Delsarte–Yudin and Cohn–Woo three-point bounds for 15 axes on ℝP⁵ with the frame potential (1 − r²)³

N = 15 undirected axes in ℝ⁶ act as classical particles. Two at an angle θ have the distance r = sin θ. The energy E sums (1 − r²)³ over all 105 pairs, and E₀ is its minimum.

Bounds are rounded outwards (lower ones down, upper ones up). The percentages that pairs and triples leave or close come from the printed bounds.

With t = cos²θ, a pair has f(t) = t³. The zonal polynomials of ℝP⁵ are P₁ = (6t − 1)/5, P₂ = (80t² − 48t + 3)/35, P₃ = (112t³ − 120t² + 30t − 1)/21, P₄ = (2304t⁴ − 3584t³ + 1680t² − 240t + 5)/165, … By the addition theorem, each structure factor S_k = 1 + (2/15) Σ_pairs P_k(t) is a sum of squares. For h = Σ c_k P_k,
E = 112.5 c₀ − 7.5 h(1) + Σ_pairs (f − h) + 7.5 Σ_(k≥1) c_k S_k,
so E₀ ≥ 112.5 c₀ − 7.5 h(1) if h ≤ f and c₁, c₂, … ≥ 0.

Where should h touch f? The uniform moments are ⟨t^j⟩ = 1/6, 1/16, … If S₁ to S_m vanished, a particle's 14 partners would have Σ t^j = 15⟨t^j⟩ − 1 = 3/2, −1/16, … up to j = m. Rule m, the Gauss or Radau quadrature for these sums, puts w partners at each root t of a polynomial. As f's derivatives are nonnegative, its Hermite interpolant there is an h ≤ f. Each has c_k ≥ 0, and proves E₀ ≥ 7.5 Σ w f. The last column is the rule's own 1 + Σ w P_(m+1)(t), which no real configuration can make negative. All entries are calculated from the unrounded t and w.
m | polynomial | t (w) | f(t) | lower bound | S_(m+1)
1 | 28t − 3 | 3/28 (14) | 0.001230 | 0.1291 | 0.51
At m = 2, the rule has a root outside (0, 1). Rule 1 has S₃ = 1.6, S₄ = 0.53, S₅ = 1.2, S₆ = 0.98, S₇ = 0.90, and nothing negative up to k = 12, so by duality those degrees add nothing.

The tangent at t = 0.1 is, to 6 decimals,
h = 0.001 + 0.03(t − 0.1)
= −0.002 + 0.03t
= 0.003 + 0.025 P₁.
Here f − h = (t − 0.1)² f⁽²⁾(ξ)/2 ≥ 0, h(1) = 0.028 and E₀ ≥ 0.127.

Rule 1 needs equiangular axes with Σ_z (x·z)(z·y) = (5/2) x·y. Among the 13 triangles on a pair, positive minus negative products of cosines would number (1/2)/√t = 1.5275, so 7.2638 would be positive, which isn't an integer. About one particle, each of its partners would see others at azimuthal cosines 0.247 (×7.264), −0.487 (×5.736), so (from the unrounded values) their structure factors on S⁴ would start 0, 0, 0.78, 0.39, 1.83, 1.61.

For three distinct particles x, y, z let u = x·y, v = x·z, p = y·z − uv and q = (1 − u²)(1 − v²). The zonal polynomials of the azimuths about x become Q₀ = 1, Q₁ = p, Q₂ = (5p² − q)/4, Q₃ = (7p³ − 3pq)/4, Q₄ = (21p⁴ − 14p²q + q²)/8, Q₅ = (33p⁵ − 30p³q + 5pq²)/8, … Averaged over triples, for i, j of the parity of k, M_k[i, j] = 13⟨u^i v^j Q_k⟩ + ⟨u^(i+j) (1 − u²)^k⟩ is positive semidefinite, by the same addition theorem, and the Gram determinant requires q ≥ p². A semidefinite program adds this up to total degree D, and interval arithmetic verifies its bound.
D | moments | nearest shells t (w) with w > 0.06, uncertified | lower bound | seconds
8 | 14 | 0.11 (14) | no gain | 0.1
12 | 33 | 0.11 (14) | no gain | 0.9
16 | 63 | 0.11 (14) | no gain | 2.7
20 | 107 | 0.11 (14) | no gain | 11

The best of 1000 numerical descents has, numerically, the same distances around every particle. Its pairs lie at t = 0.100 (×45), 0.117 (×60), where f = 0.0009874, 0.001606 (at the unrounded t). Its verified energy gives 0.1291 ≤ E₀ ≤ 0.1409. Pairs alone leave 8.4% of the upper bound. Triples close 0% of that at D = 8, 0% at D = 12, 0% at D = 16 and 0% at D = 20, leaving 8.4%.